Bounds on the barrier to linearity of AlH₂

AlH₂ lies in the yz plane, with z pointing from Al along the bisector of its two equal bonds. The geometries, and the symmetries whose lowest states are wanted, are (each labelled in its own group):
∠HAlH | Al–H | state | configuration
118° | 1.61 Å | ²A₁ in C₂v | 4a₁² 2b₂² 5a₁¹
160° | 1.59 Å | ²A₁ in C₂v | 4a₁² 2b₂² 5a₁¹
180° | 1.56 Å | ²B₁u in D₂h | 3ag² 2b₂u² 2b₁u¹

At each geometry Ĥ is the Coulomb Hamiltonian of 5 electrons (10 more are frozen) in 6 orbitals: the highest occupied orbitals of restricted Hartree–Fock in cc-pVTZ, and the virtual combinations that complete the STO-3G space by largest overlap. Its rounded integrals define a finite-basis problem, not the continuum one. Bound the energy differences, in mEh, from k Lanczos steps on each Hartree–Fock (HF) determinant. Bounds are rounded outwards. Widths are taken from the printed bounds; other table entries, intermediate steps and diagnostics use unrounded values.

As exceptions, Ritz differences, bounds on differences and percentages based on them come from bounds that are already rounded. The percentage after “at least” is rounded down.

Count each spectrum from its own HF energy (−243.035 Eh at 118°), so that the first Lanczos element is a₁ = 0. Later diagonal elements are a_k, and off-diagonal ones b_k. β is the second level rounded down, proved by an untimed Cholesky factorization of the whole matrix with its lowest state lifted. Percentages are the largest uncertified weights of excitations.
∠HAlH | HF energy | states | second level | β | largest part of b₁² | b₁ | a₂ | b₂
118° | 0 | 59 | 84% 4a₁ → 5a₁ | 288 | 26% 4a₁ 2b₂ → 6a₁ 3b₂ | 164.86 | 1266.36 | 315.01
160° | 25.00281 | 59 | 82% 5a₁ → 6a₁ | 230 | 30% 4a₁ 2b₂ → 6a₁ 3b₂ | 171.09 | 1248.47 | 374.46
180° | 45.75705 | 27 | 86% 3ag → 4ag | 446 | 37% 3ag 2b₂u → 4ag 3b₂u | 183.55 | 1201.01 | 415.91

The lowest Ritz value U is an upper bound, and Temple's U − σ²/(β − U) a lower one. Lehmann's, the best from the same moments, is the lowest level after adding the diagonal element that makes β an eigenvalue. Take k = 2. At 118°, U = 1266.36/2 − √(1266.36²/4 + 164.86²) ≈ −21.11, with the residual σ = 315.01×21.11/√(164.86² + 21.11²) = 40.01, so Temple gives −21.11 − 40.01²/309.11 ≈ −26.3. Lehmann's extra element is 288 + 315.01²/(1266.36 − 288 + 164.86²/288) = 380.5, which gives −26.0. At 180°, U = 1201.01/2 − √(1201.01²/4 + 183.55²) ≈ −27.43, with the residual σ = 415.91×27.43/√(183.55² + 27.43²) = 61.47, so Temple gives −27.43 − 61.47²/473.43 ≈ −35.5. Lehmann's extra element is 446 + 415.91²/(1201.01 − 446 + 183.55²/446) = 654.3, which gives −34.3.

To enclose the difference between 180° and 118° (uncertified, 37.36), start from that of the HF energies, add a bound on the first one's correlation energy, and subtract the opposite bound on the second's. The correlation energies shown use Lehmann's bound:
k | ms | correlation, 118° | correlation, 180° | Ritz difference (no bound) | Temple | Lehmann | width/difference
1 | 0.2 | [−94.4, 0] | [−75.6, 0] | 45.8 | [−29.9, 140.2] | [−29.9, 140.2] | 4.6
2 | 0.2 | [−26.0, −21.1] | [−34.3, −27.4] | 39.5 | [31.3, 44.7] | [32.5, 44.4] | 0.32
3 | 0.3 | [−23.06, −22.13] | [−31.4, −29.9] | 37.99 | [35.88, 39.22] | [36.48, 38.92] | 0.065
4 | 0.4 | [−22.58, −22.38] | [−30.95, −30.65] | 37.49 | [36.95, 37.76] | [37.18, 37.69] | 0.014
6 | 0.5 | [−22.500, −22.482] | [−30.903, −30.894] | 37.35 | [37.331, 37.397] | [37.336, 37.364] | 0.00075

Against the uncertified −22.498 and −30.899, the printed upper bounds at k = 4 are off by 0.118 and 0.249, which cancel to 0.131 in their difference. In the enclosure they add, along with Lehmann's 0.082 and 0.051, to 0.5 before its own rounding. The first row to prove that 180° lies above 118° is k = 2. Correlation within this space lowers the difference by at least 18%.

∠HAlH | largest weights (uncertified) | correlation, k = 6 | above 118° | kJ/mol | CCSD(T), kJ/mol
118° | 98% ROHF | [−22.500, −22.482] | 0 | 0 | 0
160° | 98% ROHF | [−25.006, −24.990] | [22.478, 22.513] | [59.01, 59.11] | 58
180° | 97% ROHF | [−30.903, −30.894] | [37.336, 37.364] | [98.02, 98.10] | 95.3

No other symmetry of the same spin in this space falls below these bounds. So in this model any path from 118° through the 180° geometry climbs at least 98.02 kJ/mol; other paths are not bounded. The last column, uncertified, correlates the valence electrons in all of cc-pVTZ. It puts 180° 2.8% below the middle of its interval.